Extended Bose–Hubbard model on the body-centred cubic lattice at fixed chemical potential: moment bootstrap

Each site of the infinite body-centred cubic lattice holds any number of bosons, n = b†b. A site has 8 neighbours.
H = −Σ_⟨ij⟩ (b_i†b_j + h.c.) + (2/3) Σ_⟨ij⟩ n_i n_j + 3 Σ n_i(n_i − 1) − 5 Σ n_i.
Bound e, the lowest energy per site over all particle numbers.

Bounds and proved ranges are rounded outwards (lower ends down, upper ends up). Gaps come from the rounded bounds.

For a first lower bound, dropping (b_i − b_j)†(b_i − b_j) ≥ 0 and n_i n_j ≥ 0 from every bond leaves 3n(n − 1) − 13n on each site. For n = 0, 1, 2, … this convex function starts 0, −13, −20, −21, −16, −5, so e ≥ −21.

Trial states give the upper bounds −8.32 from a mean-field product with ⟨n⟩ = 1.26 and |⟨b⟩| = 1.09; −8.36 from a product of clusters of 4 sites.

The bootstrap works with the moments of a large periodic lattice's ground state, which stays a ground state when averaged over the space group, complex conjugation and the global phase. Let 1 be a neighbour of site 0, and average over the choices. Then
e = −5⟨n⟩ + 3⟨b†²b²⟩ − 8⟨b₀†b₁⟩ + (8/3)⟨n₀n₁⟩.
Minimizing this under constraints that the ground state obeys gives a lower bound. For any operators O, the matrix ⟨O†O′⟩ is positive (positivity), and ⟨[H, O]⟩ = 0 (stationarity). As no O can lower the energy, the matrix G(O, O′) = ½⟨O†[H, O′] + O′†[H, O]⟩ is positive too (stability). For example,
G(b, b) = 5⟨n⟩ − 6⟨b†²b²⟩ + 8⟨b₀†b₁⟩ − (16/3)⟨n₀n₁⟩
G(b†, b†) = −5 + (37/3)⟨n⟩ + 6⟨b†²b²⟩ − 8⟨b₀†b₁⟩ + (16/3)⟨n₀n₁⟩
G(n, n) = 8⟨b₀†b₁⟩
G(b², b²) = 4⟨b†²b²⟩ − 12⟨b†³b³⟩ + 16⟨b₀†²b₀b₁⟩ − (32/3)⟨b₀†²b₁†b₀²b₁⟩
G(b†b², b†b²) = −⟨b†²b²⟩ − 13⟨b†³b³⟩ − 6⟨b†⁴b⁴⟩ + 16⟨b₀†²b₀b₁⟩ − (16/3)⟨b₀†²b₁†b₀²b₁⟩ + 8⟨b₀†³b₀²b₁⟩ − (16/3)⟨b₀†³b₁†b₀³b₁⟩
G(b†², b†²) = −8 + (232/3)⟨n⟩ + 68⟨b†²b²⟩ + 12⟨b†³b³⟩ − 32⟨b₀†b₁⟩ + (128/3)⟨n₀n₁⟩ − 16⟨b₀†²b₀b₁⟩ + (32/3)⟨b₀†²b₁†b₀²b₁⟩
G(b, b†b²) = −⟨b†²b²⟩ − 6⟨b†³b³⟩ + 8⟨b₀†²b₀b₁⟩ − (16/3)⟨b₀†²b₁†b₀²b₁⟩

The first rung is positivity for the operators 1, b₀², b₀³, and b, b† and n on site 0 and its 8 neighbours. Later rungs add stationarity and stability, which grow with the moments in use, and these groups of operators with their adjoints (not counting any that the first rung has):
hops (16 operators): b_i†b_j, n_j on bonds at site 0
cubics (82 operators): b_i, n_i b_i, n_i b_j, b_i†b_j² on the hops' bonds
pairs (33 operators): b_i², b_i b_j there
quartics (49 operators): b_i†²b_i², b_i†²b_i b_j, n_i n_j there
integers: ⟨O†(n₀ − m)(n₀ − m − 1)O′⟩ is positive, for m = 0…3 and O of degree 2 or less
Each dual certificate is checked in interval arithmetic. Its residual is controlled by a priori bounds ⟨b†ᵏbᵏ⟩ ≤ 3.2, 6.9, 14, 26, … for k = 1, 2, …, which follow from G(bᵏ, bᵏ) ≥ 0.

Each row keeps the earlier constraints. Where there was a choice, the first column shows the gap that each candidate would leave, and the best was taken. Gaps to −8.36 are relative to the size of the best trial state's hopping energy, which is 9.50.
gap if added | added | moments | largest matrix | e ≥ | gap | seconds (other candidates excluded)
– | first rung | 11 | 10 | −11.30 | 31% | 0.03
– | stationarity and stability | 30 | 10 | −11.30 | 31% | 0.04
hops 7.3%, cubics 15%, pairs 31%, quartics 30%, integers 30% | hops | 124 | 26 | −9.05 | 7.3% | 0.1
cubics 5.4%, pairs 6.1%, quartics 5.4%, integers 7.3% | cubics | 157 | 50 | −8.87 | 5.4% | 0.2
pairs 5.2%, quartics 4.7%, integers 5.1% | quartics | 930 | 75 | −8.81 | 4.7% | 5
pairs 4.7%, integers 4.7% | pairs | 930 | 75 | −8.81 | 4.7% | 5
– | integers | 930 | 75 | −8.80 | 4.6% | 6
The last rung has 34 stationarity equations. Its gap is 6.7% without hops, 6.2% without stability, 5.1% without quartics, 5.1% without cubics, 4.7% without stationarity, 4.7% without pairs and 4.7% without integers.

Some optimal moments of the first and last rungs follow. They are uncertified, and quantities at an optimum use their unrounded values. Extremizing a moment on the last rung, with the energy held below the best trial state's, proves a range for it. A dash marks a first-rung moment that isn't in e, or a range that wasn't calculated.
moment | first rung | last rung | proved range
⟨n⟩ | 1.41 | 1.28 | 1.17 to 1.34
⟨b†²b²⟩ | 0.58 | 1.10 | 0.86 to 1.23
⟨b₀†b₁⟩ | 1.41 | 1.23 | 1.06 to 1.28
⟨n₀n₁⟩ | 1.993 | 1.551 | –
⟨b†³b³⟩ | – | 0.627 | –
At the last optimum, G(b, b†b²)² ≤ G(b, b) G(b†b², b†b²) reads 1.34² ≤ 1.37 × 6.05. The density is strictly between 1 and 2, which excludes a Mott insulator of integer filling. In all, −8.80 ≤ e ≤ −8.36. Fitted to the last rung's moments, the operator A ≈ b₀ + 0.15n₀b₀ − 0.18 Σ_j b_j + 0.022n₀ Σ_j b_j + 0.011 Σ_j n_j b_j has ⟨A†A⟩ = 0.00097 before rounding, against 1.3 for its first term alone, so its square is a nearly tight constraint.

With stationarity, stability, hops, cubics and quartics added, at other chemical potentials:
coefficient of Σ n | e ≥ | trial state's e | ⟨n⟩
−2 | −5.38 | −5.00 | 0.88 to 1.07
−7/2 | −6.99 | −6.58 | 1.03 to 1.21
−13/2 | −10.83 | −10.35 | 1.31 to 1.48
−8 | −13.05 | −12.55 | 1.44 to 1.61